The 2pπ level of LiHe⁴⁺ at R = 1.5 bohr

An electron in ℝ³ has H = −½Δ − 3/r_A − 2/r_B in atomic units, with A and B fixed 1.5 apart. In ξ = (r_A+r_B)/1.5 and η = (r_B−r_A)/1.5, 2pπ has axial angular momentum m = 1, no node in ξ and no node in η. We enclose the 2pπ eigenvalue E.

Bounds are rounded outwards (lower ones down, upper ones up). Gaps and percentages come from the printed numbers, unless stated otherwise.

At R = 0 the level is the 2p state of charge 5, at −25/8. At large R, 2pπ becomes A's n = 2 parabolic state with n₁ = 0, n₂ = 0, at −9/8.

With E = −(8/9)p², 2r_Ar_B(H−E) splits into
X = −∂(ξ²−1)∂ + 1/(ξ²−1) + p²(ξ²−1) − 7.5ξ on ξ > 1 and Y = −∂(1−η²)∂ + 1/(1−η²) + p²(1−η²) − 1.5η on |η| < 1.
Let α be X's lowest eigenvalue, and β Y's lowest. Both grow with p, and they cancel at the p of 2pπ. So any p and λ with α ≥ λ ≥ −β prove E ≥ −(8/9)p², and the reverse inequalities prove the reverse.

For a lower bound take p = 1.61 and λ = −3.85, and put ν = 7.5/2p = 375/161 and x = 3.22(ξ−1). Expand in Laguerre functions, f = √x e^(−x/2) Σ cₖLₖ⁽¹⁾(x), whose squared norms go as the binomials C(k+1,1). X is the diagonal 6.44(k+1) − ν(ν−1) − 7.5, plus D†D with D = x d/dx + x/2 − 214/161, minus 1.61/(x+6.44). D†D is a sum of squares that link neighbouring k. The last term is −1/4 plus more squares, since f²x/(x+6.44) is the minimum of (f−d)² + xd²/6.44 over a second series d with coefficients dₖ. Dropping the squares that reach k ≥ 2 can only lower X + 3.85. It leaves a diagonal tail ≥ 12.3 and this form, exact in the proof and rounded here:
−0.5559c₀² + 11.77c₁² + (0.8292c₀ + 2c₁)² + 0.25(c₀ − d₀)² + 0.5(c₁ − d₁)² + 0.07764(d₀ − d₁)².
Gaussian elimination, here and below on the exact form, gives the pivots 0.328 (d₀), 0.191 (c₀), 0.541 (d₁), 1.86 (c₁). Each negative one counts an eigenvalue under λ, and with no negative pivot, α ≥ −3.85.

On series Σ (2l+1)uₗPₗ⁽¹⁾(η) of associated Legendre functions, Y − 3.85 has the form Σ C(l+1,2)[(2l+1)(l²+l−5.35)uₗ² + 1.5(l+2)(uₗ−uₗ₊₁)² + 2.5921(l+2)(l+3)(uₗ−uₗ₊₂)²/(2l+3)]. Dropping the squares that reach l ≥ 5 leaves a tail ≥ 24.65 and this symmetric 4×4 band matrix:
l | diagonal | to l+1 | to l+2 | pivot
1 | 0.6710 | −4.5 | −6.221 | 0.671
2 | 54.47 | −18 | −22.22 | 24.3
3 | 348.5 | −45 | – | 144
4 | 1386 | – | – | 1296
With no negative pivot, β ≥ 3.85 and E ≥ −(8/9)(1.61)² ≥ −2.305.

For an upper bound keep every square, but set the coefficients with k ≥ 2 or l ≥ 5 to zero, which can only raise α and β. At p = 1.6, λ = −3.9 and ν = 75/32, X + 3.9 gives
−0.5994c₀² + 11.60c₁² + (0.8438c₀ + 2c₁)² + 2(−0.1563c₁)² + 0.25(c₀ − d₀)² + 0.5(c₁ − d₁)² + 0.07813(d₀ − d₁)² + 0.2344d₁²,
which is about −0.28 at (d₀, c₀, d₁, c₁) = (7, 9, 0, −1), so α < −3.9. Y − 3.9 gives Σ C(l+1,2)[(2l+1)(l²+l−5.4)uₗ² + 1.5(l+2)(uₗ−uₗ₊₁)² + 2.56(l+2)(l+3)(uₗ−uₗ₊₂)²/(2l+3)], which is about −8.5 at (u₁, u₂, u₃, u₄) = (30, 3, 1, 0). So β < 3.9 and E < −2.275.

Keeping N Laguerre and L Legendre terms, and tuning p, gives these bounds on E. The spreads are the distances between the two bounds on α, and on β, at the true p.
N | L | α spread | β spread | lower | upper | gap/(−E) | time
0 | 0 | – | – | −4.08 | none | – | 6 ms
2 | 2 | 0.0006 | 2 | −3.21 | −2.27 | 41% | 6 ms
2 | 4 | 0.0006 | 0.008 | −2.2873 | −2.2848 | 0.11% | 7 ms
2 | 6 | 0.0006 | 4×10⁻⁶ | −2.28507 | −2.28490 | 0.0074% | 7 ms
3 | 6 | 1×10⁻⁵ | 4×10⁻⁶ | −2.2849572 | −2.2849526 | 0.00020% | 6 ms
4 | 8 | 6×10⁻⁷ | 6×10⁻¹⁰ | −2.28495391 | −2.28495373 | 7.9×10⁻⁶% | 7 ms
The first row, with no squares, solves 4p + 3.75/p − 14.0625/p² = 7.25. With long cuts but one whole group of squares omitted, the bound is −3.19 without p²(1−η²) (40% too low), −2.70 without 1.5(1−η) (18% too low), −2.42 without D†D (5.9% too low) and −2.303 without the differences of the dₖ (0.79% too low).

Uncertified, the eigenfunctions of X and Y for 2pπ have ⟨ξ⟩ = 1.762, ⟨ξ²⟩ = 3.377, ⟨η⟩ = 0.188 and ⟨η²⟩ = 0.242. So ⟨1/r_A⟩ = (4/3)(1.762 + 0.188)/(3.377 − 0.242) = 0.829, ⟨1/r_B⟩ = (4/3)(1.762 − 0.188)/(3.377 − 0.242) = 0.669. Their unrounded values give ⟨−½Δ⟩ = 1.54 and, by the virial theorem, dE/dR = 0.50.

Changing the number of ξ nodes from 0, cuts that reach a gap of 0.01% before rounding give:
level | ξ, η nodes | p | N | L | E
2pπ | 0, 0 | 1.6 | 2 | 5 | [−2.2852, −2.2849]
3pπ | 1, 0 | 1.1 | 4 | 5 | [−1.1277, −1.1276]
4pπ | 2, 0 | 0.87 | 5 | 4 | [−0.66829, −0.66825]
5pπ | 3, 0 | 0.70 | 10 | 4 | [−0.44124, −0.44123]
6pπ | 4, 0 | 0.59 | 16 | 4 | [−0.31284, −0.31283]
Written as −25/(2(n−δ)²), their midpoints have the quantum defects δ ≈ −0.339, −0.329, −0.325, −0.323 and −0.321.